The monomer–dimer gas on the stacked dice lattice with two types of bond

The infinite stacked dice lattice has sites A, B and C in each cell (r₁,r₂,r₃). With a bare letter meaning cell 0, the bonds of type 1 are the translates of A–B, A–B(−1,0,0), A–B(0,−1,0), B–C, B–C(−1,0,0) and B–C(0,−1,0); those of type 2 are the translates of A–A(0,0,1), B–B(0,0,1) and C–C(0,0,1). Dimers cover bonds, no two sharing a site, with activity 2z on type 1 and z on type 2, where z = 1/4. Bound the pressure p = lim (ln Z)/N per site.

Bounds are rounded outwards (lower ones down, upper ones up). Gaps and percentages come from the printed numbers.

By Heilmann–Lieb the matching polynomial's roots are real, with squares x ≤ 4×13 = 52, as a path continues along bonds of total weight at most 13. So p is the mean of g(x) = ½ ln(1 + (1/4)x), whose derivatives alternate in sign. By Godsil, ⟨xᵏ⟩ counts closed walks of length 2k on the tree of self-avoiding paths, each outward step weighted by its activity over z.

From A or C, the paths of 1, 2, … steps weigh 8, 86, 674, 5786, 48362, and the closed walks of 2, 4, … steps 8, 8² + 3×2×12 + 2×7 = 150, 8³ + 2×8×86 + 3×2×12² + 2×7² + 674 = 3524, then 91630 and 2526396.
From B, the paths of 1, 2, … steps weigh 14, 98, 914, 7394, 61154, and the closed walks of 2, 4, … steps 14, 14² + 6×2×6 + 2×13 = 294, 14³ + 2×14×98 + 6×2×6² + 2×13² + 914 = 7172, then 189814 and 5286108.
With nine rings of 4 bonds per cell, of total weight 72, the mean first departs from that on the tree of all non-reversing paths at k = 4: 124550 − 8×72/3 = 124358.

For k = 0, 1, …, the moments mₖ = ⟨xᵏ⟩ begin 1, 10, 198, 4740, 124358, 3446300, 99063708, 2923123976. The means of (52 − x)xᵏ begin 42, 322, 5556, 122122, 3020316, 80143892.

A Gauss, Radau or Lobatto rule replaces the spectrum by a few weighted nodes with the same moments up to order K, fixing none, one or both ends of x's range as nodes. The others are the roots of a polynomial that is orthogonal under the weight which vanishes at those ends. The rule integrates a Hermite interpolant of g, whose remainder has one sign, so rules with a node at 0 give lower bounds and the others upper bounds.
K = 1: Lobatto gives (21/26) g(0) + (5/26) g(52), so p ≥ 0.253.
   Gauss gives g(10), so p ≤ 0.627.
K = 2: Radau gives (49/99) g(0) + (50/99) g(99/5), so p ≥ 0.450.
   Radau gives (18/19) g(23/3) + (1/19) g(52) ≈ 0.5071 + 0.0694, so p ≤ 0.577.
K = 3: Lobatto gives 0.4488 g(0) + 0.5371 g(2778/161) + 0.01409 g(52) ≈ 0 + 0.4486 + 0.0186, so p ≥ 0.467.
   Gauss, from the roots of 49x² − 1380x + 4098, gives 0.6906 g(3.374) + 0.3094 g(24.79) ≈ 0.2112 + 0.3053, so p ≤ 0.517.
K = 4: Radau, from the roots of 2049x² − 76265x + 538821, gives 0.33754 g(0) + 0.45874 g(9.4793) + 0.20372 g(27.74) ≈ 0 + 0.2787 + 0.2110, so p ≥ 0.489.
   Radau, from the roots of 32417x² − 835023x + 2113537, gives 0.6492 g(2.845) + 0.34691 g(22.913) + 0.003924 g(52) ≈ 0.1744 + 0.3307 + 0.0052, so p ≤ 0.511.
K = 5: Lobatto, from the roots of x² − 34.7796x + 220.849, gives 0.3163 g(0) + 0.44795 g(8.3590) + 0.23466 g(26.421) + 0.001070 g(52) ≈ 0 + 0.2527 + 0.2380 + 0.0014, so p ≥ 0.4921.
   Gauss, from the roots of 181873x³ − 8339590x² + 92047817x − 131317370, gives 0.5217 g(1.670) + 0.3355 g(14.63) + 0.1428 g(29.56) ≈ 0.0910 + 0.2581 + 0.1519, so p ≤ 0.5010.

Gaps are relative to the last row's midpoint, p ≈ 0.498, and K = 9 is skipped.
K | p ≥ | p ≤ | gap/p
6 | 0.4960 | 0.5000 | 0.80%
7 | 0.4964 | 0.4983 | 0.38%
8 | 0.49725 | 0.49806 | 0.16%
10 | 0.49751 | 0.49769 | 0.036%
These rules and 10 exact moments took 1 s. The Mayer series begins 5/4 − 99/32 + 395/32 − 62179/1024 ≈ −50.22, with growing terms. Over a range of z, K = 8 gives:
z | p ≥ | p ≤
1/16 | 0.209468 | 0.209472
1/8 | 0.333637 | 0.333712
1/4 | 0.49725 | 0.49806
1/2 | 0.6969 | 0.7017
1 | 0.925 | 0.943
5/2 | 1.257 | 1.312

The covered share of the sites is ρ = ⟨zx/(1 + zx)⟩. Its derivatives in x alternate too, and the rules without the top node are Padé approximants. These are the first few.
ρ ≤ 10z/(1 + 10z) ≤ 0.7143
ρ ≥ 50z/(5 + 99z) ≥ 0.4201
ρ ≤ (490z + 4098z²)/(49 + 1380z + 4098z²) ≤ 0.5824
ρ ≥ (20490z + 356948z²)/(2049 + 76265z + 538821z²) ≥ 0.5006
ρ ≤ (1818730z + 47385046z² + 131317370z³)/(181873 + 8339590z + 92047817z² + 131317370z³) ≤ 0.5430
K = 10 gives 0.5283 ≤ ρ ≤ 0.5297. The Bethe approximation, which ignores rings, gives p ≈ 0.49734, and that lies 0.034% of p below the lower bound.